Random isotopes in a harmonic stacked triangular lattice: the zero-point energy

Atoms of mass 1 on the infinite stacked triangular lattice (triangular layers directly above one another) have one displacement x each. A site has 6 in-plane bonds and 2 interlayer bonds. A bond costs ½K(x_i − x_j)², with K = 2 (in-plane) and 1 (interlayer). Independently, with probability 3/4, each atom has its mass multiplied by 4.
Bound the quantum ground-state energy per atom, e, with ħ = 1.

Bounds and ranges, including those in percent, are rounded outwards (lower ends down, upper ends up). Gaps and other percentages come from the printed bounds.

Let ξ = 1 or 1/4 be the factor on an atom's inverse mass, so that ξ_k = ⟨ξᵏ⟩ = 7/16, 19/64, 67/256, 259/1024, 1027/4096. With D the force-constant matrix in mass-weighted coordinates, e = ½ tr √D per atom. This is 1.828081 to 1.828125 if every ξ = 1, and 0.914040 to 0.914063 if every ξ = 1/4. It is jointly concave in the ξ's and, as a trace norm, jointly convex in their square roots. By Jensen's inequality, the uniform crystal with ξ = 7/16 gives e ≤ 1.20920, and that with ξ = 25/64 = ⟨√ξ⟩² gives e ≥ 1.14255. The latter is also the energy of two pure domains, up to rounding.

At most μ₀ = 1 mode per atom can have ω > 0. The moments μ_k = tr Dᵏ per atom are sums over closed walks on the atoms. Staying has the weight 14/m, and stepping along a bond −K/m. Using one atom j times brings a factor ξ_j:
μ₁ = 14ξ₁ = 49/8
μ₂ = 196ξ₂ + 26ξ₁² = 8085/128
μ₃ = 2744ξ₃ + 1092ξ₁ξ₂ − 96ξ₁³ = 218099/256
μ₄ = 38416ξ₄ + 20384ξ₁ξ₃ + 10290ξ₂² − 4220ξ₁²ξ₂ + 480ξ₁⁴ = 52163587/4096
μ₅ = 537824ξ₅ + 356720ξ₁ξ₄ + 363580ξ₂ξ₃ − 53620ξ₁²ξ₃ − 55540ξ₁ξ₂² + 24960ξ₁³ξ₂ − 2880ξ₁⁵ ≈ 198319.5

Now 2e sums ω over the modes, and μ_k sums ω²ᵏ. By Hölder's inequality, e ≤ ½√(μ₀μ₁) ≤ 1.2375 and e ≥ ½√(μ₁³/μ₂) ≥ 0.9536. Polynomials that are nonnegative for ω ≥ 0 and have no odd power beyond ω, summed over the modes, do better:
(ω − 2)²(ω − 4)²(ω² + 12ω + 44) = ω⁶ − 48ω⁴ + 1200ω² − 3456ω + 2816 ≥ 0, so 6912e ≤ 2816μ₀ + 1200μ₁ − 48μ₂ + μ₃, or e ≤ 1.1554.
ω(ω − 2)²(ω − 4)²(11ω³ + 132ω² + 556ω + 864) = 11ω⁸ − 456ω⁶ + 6576ω⁴ − 47360ω² + 55296ω ≥ 0, so 110592e ≥ 47360μ₁ − 6576μ₂ + 456μ₃ − 11μ₄, or e ≥ 1.1132.

Such polynomials with n double roots need the moments up to μ_2n, and the best roots are Gauss nodes. The moments are exact, from an expansion in the fluctuations of ξ with the listed number of terms.
n | μ_2n/μ_(2n−1) | terms | e ≥ | e ≤ | gap/upper bound | seconds from n − 1 to n
2 | 14.9 | 812 | 1.1137 | 1.1536 | 3.5% | 0.004
3 | 15.9 | 8596 | 1.1316 | 1.1479 | 1.4% | 0.01
4 | 16.3 | 84988 | 1.1385 | 1.1453 | 0.59% | 0.2
5 | 16.6 | 813566 | 1.14169 | 1.14473 | 0.27% | 3
The moments haven't caught up with the lower bound from uniform crystals, and 1.14255 ≤ e ≤ 1.14473.

The random mixture lies at most 0.20% above two pure domains. At other probabilities, with n = 4 or the domains for the lower bound:
probability | μ₁ | μ₂ | e ≥ | e ≤ | excess over domains
0.1 | 12.95 | 199.87125 | 1.73667 (domains) | 1.73816 | at most 0.086%
0.25 | 11.375 | 167.23 | 1.59957 (domains) | 1.60218 | at most 0.17%
0.5 | 8.75 | 114.28125 | 1.3710 (domains) | 1.3745 | at most 0.26%
0.9 | 4.55 | 33.37125 | 1.00544 (domains) | 1.00726 | at most 0.19%